The 4dσ level of NC¹²⁺ at R = 4 bohr

An electron in ℝ³ has H = −½Δ − 7/r_A − 6/r_B in atomic units, with A and B fixed 4 apart. In ξ = (r_A+r_B)/4 and η = (r_B−r_A)/4, 4dσ has axial angular momentum m = 0, one node in ξ and 2 nodes in η. We enclose the 4dσ eigenvalue E.

Bounds are rounded outwards (lower ones down, upper ones up). Gaps and percentages come from the printed numbers, unless stated otherwise.

At R = 0 the level is the 4d state of charge 13, at −169/32. 2sσ, 3pσ and 4dσ never cross, so at large R they end at −49/8 (n = 2 on A), −9/2 (n = 2 on B) and −49/18 (n = 3 on A), 4dσ with parabolic numbers n₁ = 1, n₂ = 1. The multipole series −49/18 − 6/R + 216/(49R³) estimates −4.153, without proof.

With E = −(1/8)p², 2r_Ar_B(H−E) splits into
X = −∂(ξ²−1)∂ + p²(ξ²−1) − 52ξ on ξ > 1 and Y = −∂(1−η²)∂ + p²(1−η²) − 4η on |η| < 1.
Let α be X's second eigenvalue, and β Y's third. Both grow with p, and they cancel at the p of 4dσ. So any p and λ with α ≥ λ ≥ −β prove E ≥ −(1/8)p², and the reverse inequalities prove the reverse.

For a lower bound take p = 5.85 and λ = −25.9, and put ν = 52/2p = 40/9 and x = 11.7(ξ−1). Expand in Laguerre functions, f = e^(−x/2) Σ cₖLₖ(x). X is the diagonal 23.4(k+1/2) − ν(ν−1) − 52, plus D†D with D = x d/dx + x/2 − 31/9. D†D is a sum of squares that link neighbouring k. Dropping the squares that reach k ≥ 3 can only lower X + 25.9. It leaves a diagonal tail ≥ 40.4 and this form, exact in the proof and rounded here:
−29.71c₀² − 6.309c₁² + 17.09c₂² + (3.444c₀ + c₁)² + (2.444c₁ + 2c₂)².
Gaussian elimination, here and below on the exact form, gives the pivots −17.8 (c₀), 1.33 (c₁), 3.14 (c₂). Each negative one counts an eigenvalue under λ, and with one negative pivot, α ≥ −25.9.

On series Σ (2l+1)uₗPₗ(η) of Legendre polynomials, Y − 25.9 has the form Σ [(2l+1)(l²+l−29.9)uₗ² + 4(l+1)(uₗ−uₗ₊₁)² + 34.2225(l+1)(l+2)(uₗ−uₗ₊₂)²/(2l+3)]. Dropping the squares that reach l ≥ 8 leaves a tail ≥ 42.1 and this symmetric 8×8 band matrix:
l | diagonal | to l+1 | to l+2 | pivot
0 | −3.085 | −4 | −22.82 | −3.09
1 | −30.63 | −8 | −41.07 | −25.4
2 | −18.02 | −12 | −58.67 | 169
3 | 19.82 | −16 | −76.05 | 73.1
4 | 98.90 | −20 | −93.33 | 64.3
5 | 231.7 | −24 | −110.6 | 108
6 | 302.6 | −28 | – | 71.4
7 | 530.1 | – | – | 172
With 2 negative pivots, β ≥ 25.9 and E ≥ −(1/8)(5.85)² ≥ −4.28.

For an upper bound keep every square, but set the coefficients with k ≥ 3 or l ≥ 8 to zero, which can only raise α and β. At p = 5.78, λ = −26 and ν = 1300/289, X + 26 gives
−30.18c₀² − 7.056c₁² + 16.06c₂² + (3.498c₀ + c₁)² + (2.498c₁ + 2c₂)² + (1.498c₂)²,
with pivots −17.9 (c₀), 0.867 (c₁), −6.47 (c₂), so α < −26. Y − 26 gives Σ [(2l+1)(l²+l−30)uₗ² + 4(l+1)(uₗ−uₗ₊₁)² + 33.4084(l+1)(l+2)(uₗ−uₗ₊₂)²/(2l+3)]:
l | diagonal | to l+1 | to l+2 | pivot
0 | −3.728 | −4 | −22.27 | −3.73
1 | −31.91 | −8 | −40.09 | −27.6
2 | −20.46 | −12 | −57.27 | 122
3 | 16.33 | −16 | −74.24 | 64.4
4 | 94.39 | −20 | −91.11 | 51.1
5 | 226.2 | −24 | −107.9 | 76.0
6 | 423.8 | −28 | – | 50.5
7 | 699.4 | – | – | −310
With 3 negative pivots, β < 26 and E < −4.17.

Keeping N Laguerre and L Legendre terms, and tuning p, gives these bounds on E. The spreads are the distances between the two bounds on α, and on β, at the true p.
N | L | α spread | β spread | lower | upper | gap/(−E) | time
0 | 0 | – | – | −10.6 | none | – | 4 ms
3 | 4 | 0.1 | 15 | −6.19 | −3.80 | 57% | 7 ms
3 | 6 | 0.1 | 4 | −4.59 | −4.13 | 11% | 6 ms
3 | 8 | 0.1 | 0.3 | −4.248 | −4.202 | 1.1% | 7 ms
4 | 10 | 9×10⁻⁵ | 0.006 | −4.20830 | −4.20768 | 0.015% | 7 ms
4 | 12 | 9×10⁻⁵ | 5×10⁻⁵ | −4.207740 | −4.207726 | 0.00033% | 7 ms
5 | 14 | 6×10⁻⁸ | 2×10⁻⁷ | −4.207728343 | −4.207728321 | 5.2×10⁻⁷% | 8 ms
The first row, with no squares, solves 6p + 26/p − 676/p² = 50. With long cuts but one whole group of squares omitted, the bound is −8.67 without p²(1−η²) (106% too low), −4.79 without D†D (14% too low) and −4.41 without 4(1−η) (4.8% too low). The estimate −4.153 was 1.3% too high.

Uncertified, the eigenfunctions of X and Y for 4dσ have ⟨ξ⟩ = 1.302, ⟨ξ²⟩ = 1.754, ⟨η⟩ = 0.633 and ⟨η²⟩ = 0.479. So ⟨1/r_A⟩ = (1/2)(1.302 + 0.633)/(1.754 − 0.479) = 0.759, ⟨1/r_B⟩ = (1/2)(1.302 − 0.633)/(1.754 − 0.479) = 0.262. Their unrounded values give ⟨−½Δ⟩ = 2.68 and, by the virial theorem, dE/dR = 0.38.

Changing B's charge at R = 4, cuts that reach a gap of 0.01% before rounding give:
Z_B | p | N | L | E
0 | 3.5 | 4 | 11 | [−1.5313, −1.5312]
1.5 | 4.0 | 4 | 11 | [−1.9530, −1.9528]
3 | 4.6 | 4 | 10 | [−2.5891, −2.5889]
4.5 | 5.5 | 4 | 11 | [−3.8237, −3.8236]
6 | 5.8 | 4 | 11 | [−4.2078, −4.2077]